Bound states of a waveguide junction with three leads

· · A · · · · · ·
· ← B · ↑ · · · ·
· · C D E · · · ·
F · G · · · H · ↑
I J K L M N O P Q
· · · · R · S · ·
· · T U V · · · ·

The lettered columns are 1, 3, 3, 3, 3, 3, 2, 2 and 2 wide, and the rows, from the top, 2, 2, 3, 1, 3, 2 and 1 high. Each arrow continues its row or column to infinity. With hard walls, bound the eigenvalues λₙ of −∇² below the continuum.

Bounds are rounded outwards (lower ones down, upper ones up). Gaps and binding energies come from the printed numbers.

The leads are 2 and 3 wide, so the continuum's edge is π²/9 = 1.096623. Cutting off the leads and separating these pieces, with Neumann conditions on all sides that aren't entirely wall, can only lower any level that lies below the edge:

piece | size | hard on | levels/π²
ABCGK | 3×11 | bottom, top | 0 + (1/11)² = 1/121; 0 + (2/11)² = 4/121; 0 + (3/11)² = 9/121; too high: (1/3)² + (1/11)² = 130/1089
D, J, L, N | 3×3 | bottom, top | too high: 0 + (1/3)² = 1/9
E | 3×3 | right, bottom | (1/6)² + (1/6)² = 1/18; too high: (1/6)² + (1/2)² = 5/18
FI | 1×4 | left, bottom, top | too high: (1/2)² + (1/4)² = 5/16
HOS | 2×6 | bottom, top | 0 + (1/6)² = 1/36; too high: 0 + (1/3)² = 1/9
MRV | 3×6 | bottom, top | 0 + (1/6)² = 1/36; too high: 0 + (1/3)² = 1/9
P | 2×3 | bottom, top | too high: 0 + (1/3)² = 1/9
Q | 2×3 | right, bottom | (1/4)² + (1/6)² = 13/144; too high: (1/4)² + (1/2)² = 5/16
TU | 6×1 | left, bottom, top | too high: (1/12)² + 1 = 145/144

With seven values below 1/9, at most seven levels lie there. Hard walls around IJKLMNOPQ give 493/4356, too high to show binding.

Cut each lead off. A hard wall at the cut raises the levels. A Robin wall with the coefficient κ = √(t − ε), where t is that lead's threshold, can only lower any level that lies below the energy ε. With ε at the edge, finite elements (Lehmann–Goerisch from below, Ritz from above) bracket the count:

lead kept, in widths | Robin levels ≥ | hard levels ≤ | count | time
0 | 0.7998, 0.8813, 0.9222, 0.9861, 1.006, 1.339 | 0.8156, 0.8869, 0.9910, 1.015, 1.341 | 4 to 5 | 0.9 s
1/2 | 0.8048, 0.8838, 0.9631, 0.9987, 1.024, 1.331 | 0.8065, 0.8845, 0.9735, 1.004, 1.129 | 4 to 5 | 0.7 s
3/2 | 0.8051, 0.8839, 0.9680, 1.000, 1.041, 1.236 | 0.8053, 0.8842, 0.9692, 1.002, 1.062, 1.334 | 5 | 0.8 s

Putting ε at each level gives the lower bounds below, and trial tails that decay at the rate κ give the upper ones. Binding is the edge minus the upper bound.

n | widest lead's κ | lower | upper | binding/edge | gap/binding
1 | 0.5397 | 0.805171 | 0.805244 | 26.6% | 0.025%
2 | 0.4609 | 0.884000 | 0.884069 | 19.4% | 0.032%
3 | 0.3576 | 0.968671 | 0.968688 | 11.7% | 0.013%
4 | 0.3085 | 1.00136 | 1.00140 | 8.68% | 0.042%
5 | 0.2183 | 1.04890 | 1.04893 | 4.35% | 0.063%

So exactly five levels lie below the edge. The maps give the trial probabilities in percent (uncertified), with the sign of ψ, or ± where both signs matter.

n = 1, with under 1% in the leads:
 ·  ·  1  ·  ·  ·  ·  ·  ·
 ·  ·  7  ·  ·  ·  ·  ·  ·
 ·  · 36  8  1  ·  ·  ·  ·
<1  · 10  ·  ·  · <1  ·  ·
<1  3 27  5  2 <1 <1 <1 <1
 ·  ·  ·  · <1  · <1  ·  ·
 ·  · <1 <1 <1  ·  ·  ·  ·

n = 2, with under 1% in the leads:
  ·   ·  <1   ·   ·   ·   ·   ·   ·
  ·   ·  −2   ·   ·   ·   ·   ·   ·
  ·   ·  −4  −2  <1   ·   ·   ·   ·
 <1   ·  <1   ·   ·   ·  <1   ·   ·
 <1  <1  <1  +9 +51 +14  +6  +2  <1
  ·   ·   ·   · +10   ·  <1   ·   ·
  ·   ·  <1  <1  <1   ·   ·   ·   ·

n = 3, with 3% in the leads:
  ·   ·  −1   ·   ·   ·   ·   ·   ·
  ·   ·  −8   ·   ·   ·   ·   ·   ·
  ·   · −13  −9  −6   ·   ·   ·   ·
 <1   ·  +2   ·   ·   ·  <1   ·   ·
 <1  +6 +28  +5  <1  −5 −10  −4  <1
  ·   ·   ·   ·  <1   ·  <1   ·   ·
  ·   ·  <1  <1  <1   ·   ·   ·   ·

n = 4, with 1% in the leads:
  ·   ·  <1   ·   ·   ·   ·   ·   ·
  ·   ·  −1   ·   ·   ·   ·   ·   ·
  ·   ·  −1  −2  −2   ·   ·   ·   ·
 <1   ·  +1   ·   ·   ·  +1   ·   ·
 <1  +2  +6  ±2 −12  +9 +37 +16  +3
  ·   ·   ·   ·  −3   ·  +1   ·   ·
  ·   ·  <1  <1  <1   ·   ·   ·   ·

n = 5, with 34% in the leads:
  ·   ·  −1   ·   ·   ·   ·   ·   ·
  ·   ·  −7   ·   ·   ·   ·   ·   ·
  ·   ·  −7  +8 +38   ·   ·   ·   ·
 <1   ·  <1   ·   ·   ·  <1   ·   ·
 <1  +1  +3  +1  <1  <1  <1  <1  <1
  ·   ·   ·   ·  <1   ·  <1   ·   ·
  ·   ·  <1  <1  <1   ·   ·   ·   ·